Bound states of a network with two attractive vertices and one lead

The wires are AC, AD, DG, FG, GH of length 1; AB, BF, DE, EF, HI of length 2. A half-infinite lead starts at B. A continuous ψ has the energy ∫ψ′² + Σαψ(vertex)², with α = −1/2 at B and G; α = 0 at A and C; α = 1 at D, E, H and I; α = 3 at F. Count the levels λ = −κ² below the continuum, and bound them.

Bounds on λ and κ are rounded outwards (lower ones down, upper ones up).

For given vertex values, named after the vertices, the least energy is approached with ψ linear on the wires and nearly constant on the leads:

5A²/2 + B²/2 + C² + 7D²/2 + 2E² + 5F² + 5G²/2 + 5H²/2 + 3I²/2 − AB − 2AC − 2AD − BF − DE − 2DG − EF − 2FG − 2GH − HI
= (C − A)² + (3/2)(I − H/3)² + (7/3)(H − 3G/7)² + (3/2)(A − B/3 − 2D/3)² + (1/3)(B − D − 3F/2)² + 2(E − D/4 − F/4)² + (19/8)(D − 5F/19 − 8G/19)² + (301/76)(F − 96G/301)² + (751/602)G².

No square is negative, so nothing lies below zero.

Cutting every wire at its midpoint lowers all levels, and forcing ψ = 0 at a vertex's neighbours raises the lowest. Either way, each attractive vertex is left at the centre of a star, whose κ solves one equation.

vertex | cut star | pinned star
B | κ[1 + 2 tanh(κ)] = 1/2, κ ≤ 0.312 | unbound: Σ1/ℓ = 1 ≥ 1/2
G | κ[3 tanh(κ/2)] = 1/2, κ ≤ 0.586 | unbound: Σ1/ℓ = 3 ≥ 1/2

So the stars only exclude levels below −0.344.

With R the inverse of the zero-energy form's matrix, changing one α by −1/Rᵥᵥ makes that form singular, and a level passes through zero.

vertex | α | Rᵥᵥ | the count becomes
A | 0 | 1.922 | 1 for α < about −0.520
B | −1/2 | 4.981 | 1 for α < about −0.701
C | 0 | 2.922 | 1 for α < about −0.342
D | 1 | 0.6430 | 1 for α < about −0.555
E | 1 | 0.5855 | 1 for α < about −0.708
F | 3 | 0.33403 | 1 for α < about 0.00626
G | −1/2 | 602/751 | 1 for α < −526/301 ≈ −1.75
H | 1 | 0.5758 | 1 for α < about −0.737
I | 1 | 0.7306 | 1 for α < about −0.369